BF¹²⁺ at a bond length of 0.08: a two-sided bound from Temple's inequality, with a James–Coolidge function

Electrons 1 and 2 move around two fixed nuclei on the z axis: A, of charge 9, at z = −0.04, and B, of charge 5, at z = 0.04. Electron 1's distances from them are a₁ and b₁, electron 2's are a₂ and b₂, u is the distance between the electrons, and ∇ acts on the coordinates of both. E is the ground-state energy. In atomic units, without the constant Coulomb energy between A and B,
  H = −∇²/2 + V, with V = −9/a₁ − 9/a₂ − 5/b₁ − 5/b₂ + 1/u.
The task is to bound E from both sides, without a basis set. Proved bounds are rounded outwards at each step, starting from unrounded values, and the window comes from the printed bounds.

Use the prolate spheroidal coordinates λ₁ = (a₁ + b₁)/0.08 and μ₁ = (a₁ − b₁)/0.08, let p₁ = λ₁² − μ₁², and likewise for electron 2, so that V = 1/u − 350λ₁/p₁ − 350λ₂/p₂ + 100μ₁/p₁ + 100μ₂/p₂. The ground state is unique and positive, so it is a function of λ₁, μ₁, λ₂, μ₂ and u that is symmetric in 1 and 2. With Δ = ∇²,
  |∇λ₁|² = 625(λ₁² − 1)/p₁, |∇μ₁|² = 625(1 − μ₁²)/p₁, |∇u|² = 2, Δλ₁ = 1250λ₁/p₁, Δμ₁ = −1250μ₁/p₁, Δu = 4/u,
  ∇λ₁·∇u = (λ₁(p₁ − λ₂² − μ₂² + 625u²) + 2λ₂μ₁μ₂)/(2up₁),
  ∇μ₁·∇u = −(μ₁(−p₁ − λ₂² − μ₂² + 625u²) + 2λ₁λ₂μ₂)/(2up₁),
and likewise with 1 and 2 exchanged. The other products of gradients are 0.

Let E₁ be the next level among states of this form. On these states (H − E)(H − E₁) ≥ 0, as no level lies between. For a trial state with mean ⟨H⟩ < E₁ and variance σ² = ⟨H²⟩ − ⟨H⟩², that gives
  ⟨H⟩ − σ²/(E₁ − ⟨H⟩) ≤ E ≤ ⟨H⟩ (Temple's inequality).
E₁ may be replaced by a proved lower bound that is still above ⟨H⟩, but not by a variational estimate, which is too high. So first bound E₁ from below.

Leaving out the repulsion can only lower each level, and leaves sums of two orbital energies. The two orbitals have opposite angular momenta about the axis, and a larger angular momentum costs more. The lowest such state of this form is 1σ², and every other is at least as high as 1σ2σ or 1π².

To bound the orbital energies from below, let T = (k² − ∇²)/2 for one electron, and let −U be its attraction to the nuclei. By the Birman–Schwinger principle, it has as many levels below −k²/2 as kT⁻¹U has eigenvalues above k. For one nucleus of charge Z, that operator's eigenvalues are Z/n, and its eigenfunctions are the Sturmians of shell n, which are hydrogen-like orbitals that all have the exponent k. Keep the shells n ≤ N on each nucleus, and raise its other eigenvalues to Z/(N + 1). The result is the constant 14/(N + 1) plus an operator of finite rank, whose eigenvalues come from the Sturmians' overlaps, such as (1 + kR) exp(−kR) for two 1s Sturmians a distance R apart. Solving for k, separately for each parity in x and y, gives these lower bounds:
  orbital | N = 1 | N = 2 | N = 3
  1σ | −85.94 | −84.90 | −84.64
  2σ | −27.24 | −25.63 | −25.51
  1π | −24.51 | −24.15 | −24.10
Those for N = 3 were verified in interval arithmetic. They give −110.15 for 1σ2σ and −48.20 for 1π², which proves E₁ ≥ −110.15.

Now take ψ = P exp(−S), with P a polynomial and S = α(λ₁ + λ₂) + β(μ₁ + μ₂). Then
  Hψ = (WP + ∇S·∇P − ΔP/2) exp(−S), with W = V + ΔS/2 − |∇S|²/2.
If every term of P has a factor 1 + u/2 or u², the pole 1/u cancels. The variance is the mean square of Hψ/ψ − ⟨H⟩, the deviation of the local energy. The tables of regions show where that is large, but do not steer the search. Each round screens the unused terms in a fixed list of 46, with rough integrals and exponents. It shortlists the three that look best and, at random, up to three that look poorer, optimizes these more accurately, and keeps whichever gives the least σ². From round 4 on, it also keeps the runner-up, not counting near-ties, if that cuts σ² by a further 12% or so. For each state that is kept, P is optimized again after S is rounded. These rounds are only computed, and the last state is then treated rigorously.

Start with S = 0.5(λ₁ + λ₂) + 0.18(μ₁ + μ₂) and P = 1 + u/2.
Then ⟨H⟩ ≈ −161.2 and σ² ≈ 150. Temple's correction is about 150/51 ≈ 2.9.

Round 1. Of five regions, which may overlap, these have the largest shares of the variance:
  region | probability | share of σ² | mean deviation there
  u < 0.1 | 16% | 34% | −1
  an electron within 0.03 of a nucleus | 9% | 57% | −10
  μ₁μ₂ > 0.4 | 11% | 22% | −10
With the parameters that minimize σ² for each shortlisted term:
  term | its coefficient | ⟨H⟩ | σ²
  (1 + u/2)(λ₁μ₁² + λ₂μ₂²) | 0.028 | −161.17 | 46.2
  u²(λ₁μ₁ + λ₂μ₂) | no gain (meaning under about 1%)
  (1 + u/2)(λ₁μ₂² + λ₂μ₁²) | 0.0084 | −161.23 | 47.4
  (1 + u/2)(μ₁² + μ₂²) | 0.039 | −161.24 | 15.4
Keep (1 + u/2)(μ₁² + μ₂²). Rounded, S = 0.493(λ₁ + λ₂) + 0.163(μ₁ + μ₂) and P = (1 + u/2)(1 + 0.04(μ₁² + μ₂²)).
Then ⟨H⟩ ≈ −161.24 and σ² ≈ 16. Temple's correction is about 16/51 ≈ 0.31.

Round 2. Of five regions, which may overlap, these have the largest shares of the variance:
  region | probability | share of σ² | mean deviation there
  u < 0.1 | 16% | 35% | −4
  an electron within 0.03 of a nucleus | 8% | 24% | 2
  an electron over 0.2 from both nuclei | 23% | 27% | 2.5
With the parameters that minimize σ² for each shortlisted term:
  term | its coefficient | ⟨H⟩ | σ²
  (1 + u/2)(λ₁μ₁² + λ₂μ₂²) | no gain
  (1 + u/2)(λ₁² + λ₂²) | −0.0020 | −161.28 | 10.0
  u² | −0.85 | −161.30 | 6.10
  u²(λ₁μ₁² + λ₂μ₂²) | −0.058 | −161.26 | 13.7
  u²(λ₁ + λ₂) | −0.060 | −161.28 | 9.94
  u³(λ₁μ₂ + λ₂μ₁) | no gain
Keep u². Rounded, S = 0.488(λ₁ + λ₂) + 0.163(μ₁ + μ₂) and P = (1 + u/2)(1 + 0.04(μ₁² + μ₂²)) − 0.9u².
Then ⟨H⟩ ≈ −161.30 and σ² ≈ 6.2. Temple's correction is about 6.2/51 ≈ 0.12.

Round 3. Of five regions, which may overlap, these have the largest shares of the variance:
  region | probability | share of σ² | mean deviation there
  u < 0.1 | 16% | 29% | −1.2
  an electron within 0.03 of a nucleus | 9% | 33% | 1.1
  an electron over 0.2 from both nuclei | 22% | 29% | 0.9
With the parameters that minimize σ² for each shortlisted term:
  term | its coefficient | ⟨H⟩ | σ²
  (1 + u/2)(λ₁²μ₂ + λ₂²μ₁) | no gain
  u³ | 0.85 | −161.30 | 5.60
  (1 + u/2)(λ₁² + λ₂²) | −0.0010 | −161.30 | 4.84
  (1 + u/2)(μ₁³ + μ₂³) | 0.0022 | −161.30 | 5.70
  λ₁λ₂u² | no gain
Keep (1 + u/2)(λ₁² + λ₂²). Rounded, S = 0.485(λ₁ + λ₂) + 0.164(μ₁ + μ₂) and P = (1 + u/2)(1 + 0.04(μ₁² + μ₂²) − 0.001(λ₁² + λ₂²)) − 0.7u².
Then ⟨H⟩ ≈ −161.30 and σ² ≈ 5.0. Temple's correction is about 5.0/51 ≈ 0.098.

Round 4. Of five regions, which may overlap, these have the largest shares of the variance:
  region | probability | share of σ² | mean deviation there
  u < 0.1 | 16% | 30% | −1.3
  an electron within 0.03 of a nucleus | 9% | 37% | 1.0
  an electron over 0.2 from both nuclei | 21% | 29% | −0.3
With the parameters that minimize σ² for each shortlisted term:
  term | its coefficient | ⟨H⟩ | σ²
  u²(λ₁² + λ₂²) | 0.0047 | −161.31 | 3.64
  u³ | 1.3 | −161.31 | 3.67
  u²(λ₁μ₂ + λ₂μ₁) | no gain
  (1 + u/2)(λ₁²λ₂ + λ₁λ₂²) | no gain
  (1 + u/2)(λ₁μ₂ + λ₂μ₁) | no gain
  (1 + u/2)(λ₁³ + λ₂³) | 0.00023 | −161.31 | 3.29
Keep (1 + u/2)(λ₁³ + λ₂³). Rounded, S = 0.478(λ₁ + λ₂) + 0.164(μ₁ + μ₂) and P = (1 + u/2)(1 + 0.039(μ₁² + μ₂²) − 0.0034(λ₁² + λ₂²) + 0.00023(λ₁³ + λ₂³)) − 0.6u².
Then ⟨H⟩ ≈ −161.31 and σ² ≈ 3.3. Temple's correction is about 3.3/51 ≈ 0.065.

Round 5. Of five regions, which may overlap, these have the largest shares of the variance:
  region | probability | share of σ² | mean deviation there
  u < 0.1 | 16% | 35% | −1.5
  an electron within 0.03 of a nucleus | 9% | 36% | within ±0.05
  an electron over 0.2 from both nuclei | 21% | 27% | within ±0.05
With the parameters that minimize σ² for each shortlisted term:
  term | its coefficient | ⟨H⟩ | σ²
  u³(λ₁ + λ₂) | 0.038 | −161.31 | 2.87
  u²(λ₁ + λ₂) | 0.038 | −161.31 | 2.66
  u³ | 0.98 | −161.31 | 2.59
  u²(λ₁²μ₁ + λ₂²μ₂) | no gain
Keep u³. Rounded, S = 0.478(λ₁ + λ₂) + 0.164(μ₁ + μ₂) and P = (1 + u/2)(1 + 0.039(μ₁² + μ₂²) − 0.003(λ₁² + λ₂²) + 0.00018(λ₁³ + λ₂³)) − u² + u³.
Then ⟨H⟩ ≈ −161.31 and σ² ≈ 2.7. Temple's correction is about 2.7/51 ≈ 0.053.

Round 6. With the parameters that minimize σ² for each shortlisted term:
  term | its coefficient | ⟨H⟩ | σ²
  (1 + u/2)(λ₁μ₂² + λ₂μ₁²) | −0.0010 | −161.31 | 2.19
  u²(λ₁μ₁μ₂ + λ₂μ₁μ₂) | no gain
  u²(λ₁ + λ₂) | 0.016 | −161.31 | 2.56
  μ₁μ₂u³ | no gain
Two more, within 2% of the best, are left out of the table.
Keep (1 + u/2)(λ₁μ₂² + λ₂μ₁²). Rounded, S = 0.477(λ₁ + λ₂) + 0.163(μ₁ + μ₂) and P = (1 + u/2)(1 + 0.042(μ₁² + μ₂²) − 0.0033(λ₁² + λ₂²) + 0.00019(λ₁³ + λ₂³) − 0.001(λ₁μ₂² + λ₂μ₁²)) − u² + u³.
Then ⟨H⟩ ≈ −161.31 and σ² ≈ 2.2. Temple's correction is about 2.2/51 ≈ 0.043.

Round 7. Of five regions, which may overlap, these have the largest shares of the variance:
  region | probability | share of σ² | mean deviation there
  u < 0.1 | 17% | 29% | −0.5
  an electron within 0.03 of a nucleus | 9% | 34% | −0.4
  an electron over 0.2 from both nuclei | 21% | 25% | −0.6
With the parameters that minimize σ² for each shortlisted term:
  term | its coefficient | ⟨H⟩ | σ²
  u²(λ₁²μ₂ + λ₂²μ₁) | no gain
  (1 + u/2)(μ₁³ + μ₂³) | 0.0022 | −161.31 | 1.79
  u⁴ | −2.1 | −161.31 | 1.94
  u²(λ₁²μ₁ + λ₂²μ₂) | no gain
  u³(λ₁μ₂ + λ₂μ₁) | no gain
  u²(λ₁² + λ₂²) | −0.0036 | −161.31 | 2.02
The table's best two together give σ² ≈ 1.54.
Keep (1 + u/2)(μ₁³ + μ₂³) and u⁴. Rounded, S = 0.476(λ₁ + λ₂) + 0.166(μ₁ + μ₂) and P = (1 + u/2)(1 + 0.043(μ₁² + μ₂²) − 0.0036(λ₁² + λ₂²) + 0.00021(λ₁³ + λ₂³) − 0.001(λ₁μ₂² + λ₂μ₁²) + 0.002(μ₁³ + μ₂³)) − 1.3u² + 2.6u³ − 2u⁴.
Then ⟨H⟩ ≈ −161.31 and σ² ≈ 1.6. Temple's correction is about 1.6/51 ≈ 0.031.
In one more round, the best shortlisted term cuts σ² by less than 4%, so stop here.

For the last state kept, Neumann's expansion of 1/u reduces the integrals to one dimension, where they were enclosed in interval arithmetic. One term of (Hψ)² has a factor 1/u², which that expansion can't treat. It is the square of a vector's component along the line between the electrons, and where they are close it was bounded by the whole vector's square, which adds a little to the variance. The result is ⟨H⟩ ≈ −161.31103 and σ² ≤ 1.58. Temple's correction is at most 1.58/51.1 ≤ 0.0310, which proves −161.3421 ≤ E ≤ −161.3110, a window of 0.031.